Three-index conditions on a few orbitals: H₂SiSiH, (7e, 7o)

The model geometry is planar Cs, with these bond lengths in Å: Si1–Si2 2.29; Si1–H1 1.53; Si2–H2 1.50; Si2–H3 1.49. Angles: H2–Si2–Si1 130°, H3–Si2–Si1 123°, H1–Si1–Si2 87°. Dihedral: H2–Si2–Si1–H1 0°. H is the Coulomb Hamiltonian of 7 electrons in the 7 natural orbitals of a ²A″ CASSCF/cc-pVDZ solution, with 12 inner orbitals (10 a′, 2 a″) kept full. This finite model is defined by its integrals in double precision, and its lower bounds say nothing about the continuum.

Orbitals (Cs labels; main atomic weights):
1 (a′): σ(Si2–H2, Si2–H3); H3 1s 30%, Si2 3p 25%, Si2 3s 23%
2 (a′): σ(Si2–H2, Si2–H3); Si2 3p 40%, H2 1s 34%
3 (a′): on Si1; Si1 3s 58%, Si1 3p 39%
4 (a″): π(Si1–Si2); Si2 3p 74%, Si1 3p 25%
5 (a″): π*(Si1–Si2); Si1 3p 63%, Si2 3p 18%, non-valence 19%
6 (a′): σ*(Si2–H2, Si2–H3); Si2 3s 32%, H2 1s 29%, H3 1s 17%
7 (a′): σ*(Si2–H2, Si2–H3); Si2 3p 53%, H3 1s 25%

The determinant Φ with occupations |2221000⟩ and unpaired spins up lies at −579.5131 hartree. E is H's lowest doublet eigenvalue, in millihartree (mEh) from there, and −E will be called the correlation energy. On which orbitals must T1 and T2′ be imposed to mend the DQG lower bound?

Energy bounds are rounded outwards (lower ones down, upper ones up). The gaps and percentages that follow come from the printed numbers.

⟨H⟩ is linear in the one- and two-electron density matrices (the moments), so its minimum under conditions that every state obeys is a lower bound, here certified in interval arithmetic. The minimizing moments are called the optimum. With annihilators a, occupations n = a†a and their total N, ⟨B†B⟩ ≥ 0 for any linear combination B of monomials aa (D), a†a† (Q) or a†a (G). For aaa (T1) or a†aa (T2), the three-electron terms cancel in ⟨B†B + BB†⟩ ≥ 0. T2′ is ⟨B†B + CC†⟩ ≥ 0, where C is of type a†aa and B adds single annihilators to it. With S_z = S = 1/2, the sum rules are ⟨X(N↑ − 4)⟩ = ⟨X(N↓ − 3)⟩ = ⟨XS₊⟩ = 0 for X = 1 or a†a.

Full CI (380 ²A″ functions) gives a state Ψ with the leading weights |2221000⟩ 0.947, |2201200⟩ 0.024, |1121011⟩ 0.0077, |2202100⟩ 0.0057, |2021020⟩ 0.0047, |0221020⟩ 0.0027 and occupations 1.982, 1.975, 1.938, 1.005, 0.057, 0.027, 0.018. Ψ proves E ≤ −45.9143 and is numerically exact, so a lower bound's gap to that is its own slack. DQG gives E ≥ −48.34 in 1.1 s, a gap of 2.4257 mEh, or 5.3% of the correlation energy.

Restricted to k orbitals, T1 and T2′ are matrices with one row for each operator, or C(2k,3) + 2k C(2k,2) + 2k rows. The DQG optimum, with (uncertified) occupations 1.979, 1.975, 1.933, 1.006, 0.062, 0.027, 0.019, violates them by over 10⁻⁵ on 3 of the 21 pairs, 23 of the 35 triples and 35 of the 35 quadruples of orbitals. An eigenvalue is the least value of a condition's mean square over B with coefficients of norm 1. Each line below adds the conditions on one of the most violated sets to DQG, or on all sets of a size at once, as separate matrices.
orbitals | rows | lowest eigenvalue | E ≥ | DQG gap closed
{4,5} | 32 | −0.00049 | −48.34 | 0%
{6,7} | 32 | −0.00032 | −48.34 | 0%
{1,4,5} | 116 | −0.0023 | −48.27 | 2.9%
{1,3,5} | 116 | −0.0021 | −48.33 | 0.4%
{3,5,7} | 116 | −0.0019 | −48.33 | 0.4%
{1,3,4,5} | 288 | −0.0063 | −48.07 | 11%
{1,3,5,7} | 288 | −0.0041 | −48.31 | 1.2%
{3,4,5,7} | 288 | −0.0039 | −48.18 | 6.6%
{1,4,5,6} | 288 | −0.0039 | −48.17 | 7.0%
all pairs | 672 | – | −48.34 | 0%
all triples | 4060 | – | −48.05 | 12%

Now grow the best of those quadruples, 1 [σ(Si2–H2, Si2–H3)], 3 [on Si1], 4 [π(Si1–Si2)] and 5 [π*(Si1–Si2)], by adding each time the orbital that exposes the lowest eigenvalue. The DQG optimum violates T1 on the set. Take B₁ = a₄↑a₁↓a₁↑, B₂ = a₅↓a₅↑a₄↑ and B₃ = a₅↑a₄↓a₄↑ (braces are anticommutators).
rounded mean of | Ψ | DQG
{B₁†, B₁} = n₁↑n₁↓n₄↑ + (1−n₁↑)(1−n₁↓)(1−n₄↑) = 1 − n₁↑ − n₁↓ − n₄↑ + n₁↑n₁↓ + n₁↑n₄↑ + n₁↓n₄↑ | 0.9849 | 0.9866
{B₂†, B₂} = n₄↑n₅↑n₅↓ + (1−n₄↑)(1−n₅↑)(1−n₅↓) | 0.0259 | 0.0238
{B₃†, B₃} = n₄↑n₄↓n₅↑ + (1−n₄↑)(1−n₄↓)(1−n₅↑) | 0.0060 | 0.0063
{B₁†, B₂} = [n₄↑ + (1−n₄↑)]a†₁↑a†₁↓a₅↓a₅↑ = a†₁↑a†₁↓a₅↓a₅↑ | −0.0028 | −0.0144
{B₁†, B₃} = [n₄↑ + (1−n₄↑)]a†₁↑a†₁↓a₅↑a₄↓ = a†₁↑a†₁↓a₅↑a₄↓ | 0.0058 | 0.0401
{B₂†, B₃} = −[n₄↑n₅↑ − (1−n₄↑)(1−n₅↑)]a†₅↓a₄↓ = (1 − n₄↑ − n₅↑)a†₅↓a₄↓ | 0.0123 | 0.0129
For B = B₁ + 7B₂ − 13B₃, the last column gives ⟨B†B + BB†⟩ = 0.9866 + 49×0.0238 + 169×0.0063 − 14×0.0144 − 26×0.0401 − 182×0.0129 = −0.3745, against 0.8394 in Ψ.
The DQG optimum violates T2′ on the set. Take B₁ = a†₅↑a₃↑a₁↑, B₂ = a†₁↓a₄↓a₃↑ and B₃ = a†₃↓a₅↓a₁↑, with {B₂†, B₃} = 0.
rounded mean of | Ψ | DQG
{B₁†, B₁} = n₁↑n₃↑(1−n₅↑) + (1−n₁↑)(1−n₃↑)n₅↑ = n₅↑ + n₁↑n₃↑ − n₁↑n₅↑ − n₃↑n₅↑ | 0.9601 | 0.9665
{B₂†, B₂} = (1−n₁↓)n₃↑n₄↓ + n₁↓(1−n₃↑)(1−n₄↓) | 0.0257 | 0.0256
{B₃†, B₃} = n₁↑(1−n₃↓)n₅↓ + (1−n₁↑)n₃↓(1−n₅↓) | 0.0330 | 0.0240
{B₁†, B₂} = [n₃↑ + (1−n₃↑)]a†₁↑a†₁↓a₅↑a₄↓ = a†₁↑a†₁↓a₅↑a₄↓ | 0.0058 | 0.0401
{B₁†, B₃} = [n₁↑ + (1−n₁↑)]a†₃↑a†₃↓a₅↓a₅↑ = a†₃↑a†₃↓a₅↓a₅↑ | −0.1548 | −0.1537
For B = B₁ − B₂ + 6B₃, the last column gives ⟨B†B + BB†⟩ = 0.9665 + 0.0256 + 36×0.0240 − 2×0.0401 − 12×0.1537 = −0.0685, against 0.3046 in Ψ. With 288 rows on {1,3,4,5} (1.1 s), E ≥ −48.07: 11% of the DQG gap is closed.

Adding orbital 2, 6 or 7 would expose an eigenvalue of −0.0048, −0.0046 or −0.0030, so 2 [σ(Si2–H2, Si2–H3)] is next. The previous optimum violates T1 on the enlarged set. Take B₁ = a₅↓a₄↓a₂↑, B₂ = a₅↓a₄↑a₃↓ and B₃ = a₅↓a₄↓a₃↑.
rounded mean of | Ψ | optimum
{B₁†, B₁} = n₂↑n₄↓n₅↓ + (1−n₂↑)(1−n₄↓)(1−n₅↓) = 1 − n₂↑ − n₄↓ − n₅↓ + n₂↑n₄↓ + n₂↑n₅↓ + n₄↓n₅↓ | 0.01203 | 0.00602
{B₂†, B₂} = n₃↓n₄↑n₅↓ + (1−n₃↓)(1−n₄↑)(1−n₅↓) | 0.00038 | 0.00281
{B₃†, B₃} = n₃↑n₄↓n₅↓ + (1−n₃↑)(1−n₄↓)(1−n₅↓) | 0.00047 | 0.00032
{B₁†, B₂} = [n₅↓ + (1−n₅↓)]a†₂↑a†₄↓a₄↑a₃↓ = a†₂↑a†₄↓a₄↑a₃↓ | 0.00005 | −0.00034
{B₁†, B₃} = [n₄↓n₅↓ − (1−n₄↓)(1−n₅↓)]a†₂↑a₃↑ = −(1 − n₄↓ − n₅↓)a†₂↑a₃↑ | −0.00152 | −0.00129
{B₂†, B₃} = [n₅↓ + (1−n₅↓)]a†₃↓a†₄↑a₄↓a₃↑ = a†₃↓a†₄↑a₄↓a₃↑ | −0.00002 | −0.00075
For B = B₁ + B₂ + 3B₃, the last column gives ⟨B†B + BB†⟩ = 0.00602 + 0.00281 + 9×0.00032 − 2×0.00034 − 6×0.00129 − 6×0.00075 = −0.00121, against 0.00750 in Ψ.
The previous optimum violates T2′ on the enlarged set. Take B₁ = a†₁↑a₄↓a₂↓, B₂ = a†₁↑a₄↓a₁↓ and B₃ = a†₂↑a₄↓a₁↓.
rounded mean of | Ψ | optimum
{B₁†, B₁} = (1−n₁↑)n₂↓n₄↓ + n₁↑(1−n₂↓)(1−n₄↓) = n₁↑ − n₁↑n₂↓ − n₁↑n₄↓ + n₂↓n₄↓ | 0.00811 | 0.00987
{B₂†, B₂} = (1−n₁↑)n₁↓n₄↓ + n₁↑(1−n₁↓)(1−n₄↓) | 0.00475 | 0.00399
{B₃†, B₃} = n₁↓(1−n₂↑)n₄↓ + (1−n₁↓)n₂↑(1−n₄↓) | 0.00460 | 0.00393
{B₁†, B₂} = [(1−n₁↑)n₄↓ − n₁↑(1−n₄↓)]a†₂↓a₁↓ = −(n₁↑ − n₄↓)a†₂↓a₁↓ | −0.00097 | −0.00040
{B₁†, B₃} = −[n₄↓ + (1−n₄↓)]a†₂↑a†₂↓a₁↓a₁↑ = −a†₂↑a†₂↓a₁↓a₁↑ | −0.00517 | −0.00599
{B₂†, B₃} = −[n₁↓n₄↓ − (1−n₁↓)(1−n₄↓)]a†₂↑a₁↑ = (1 − n₁↓ − n₄↓)a†₂↑a₁↑ | −0.00102 | −0.00161
For B = B₁ + B₂ + 2B₃, the last column gives ⟨B†B + BB†⟩ = 0.00987 + 0.00399 + 4×0.00393 − 2×0.00040 − 4×0.00599 − 4×0.00161 = −0.00162, against 0.00456 in Ψ. With 580 rows on {1,2,3,4,5} (1.4 s), E ≥ −47.794: 23% of the DQG gap is closed.

Adding orbital 6 or 7 would expose an eigenvalue of −0.0042 or −0.0031, so 6 [σ*(Si2–H2, Si2–H3)] is next. The previous optimum violates T1 on the enlarged set. Take B₁ = a₆↓a₄↓a₃↑ and B₂ = a₅↓a₄↓a₄↑.
rounded mean of | Ψ | optimum
{B₁†, B₁} = n₃↑n₄↓n₆↓ + (1−n₃↑)(1−n₄↓)(1−n₆↓) = 1 − n₃↑ − n₄↓ − n₆↓ + n₃↑n₄↓ + n₃↑n₆↓ + n₄↓n₆↓ | 0.0247 | 0.0268
{B₂†, B₂} = n₄↑n₄↓n₅↓ + (1−n₄↑)(1−n₄↓)(1−n₅↓) | 0.0006 | 0.0004
{B₁†, B₂} = [n₄↓ + (1−n₄↓)]a†₃↑a†₆↓a₅↓a₄↑ = a†₃↑a†₆↓a₅↓a₄↑ | −0.0019 | −0.0053
In the last column the cross term's size exceeds the Cauchy–Schwarz limit √(0.0268×0.0004) = 0.0033. For B = B₁ + 4B₂, ⟨B†B + BB†⟩ = 0.0268 + 16×0.0004 − 8×0.0053 = −0.0092, against 0.0191 in Ψ.
The previous optimum violates T2′ on the enlarged set. Take B₁ = a†₄↓a₆↓a₂↑ and B₂ = a†₄↑a₂↑a₁↑.
rounded mean of | Ψ | optimum
{B₁†, B₁} = n₂↑(1−n₄↓)n₆↓ + (1−n₂↑)n₄↓(1−n₆↓) = n₄↓ − n₂↑n₄↓ + n₂↑n₆↓ − n₄↓n₆↓ | 0.0056 | 0.0046
{B₂†, B₂} = n₁↑n₂↑(1−n₄↑) + (1−n₁↑)(1−n₂↑)n₄↑ | 0.0019 | 0.0009
{B₁†, B₂} = −[n₂↑ + (1−n₂↑)]a†₄↑a†₆↓a₄↓a₁↑ = −a†₄↑a†₆↓a₄↓a₁↑ | −0.0023 | −0.0033
In the last column the cross term's size exceeds the Cauchy–Schwarz limit √(0.0046×0.0009) = 0.0020. For B = B₁ + 2B₂, ⟨B†B + BB†⟩ = 0.0046 + 4×0.0009 − 4×0.0033 = −0.0050, against 0.0040 in Ψ. With 1,024 rows on {1,2,3,4,5,6} (3.7 s), E ≥ −47.167: 48% of the DQG gap is closed.

Orbital 7 [σ*(Si2–H2, Si2–H3)] comes last. With 1,652 rows on {1,2,3,4,5,6,7} (11 s), E ≥ −45.9248: 99.6% of the DQG gap is closed, and 0.0105 mEh (0.023% of the correlation energy) is left.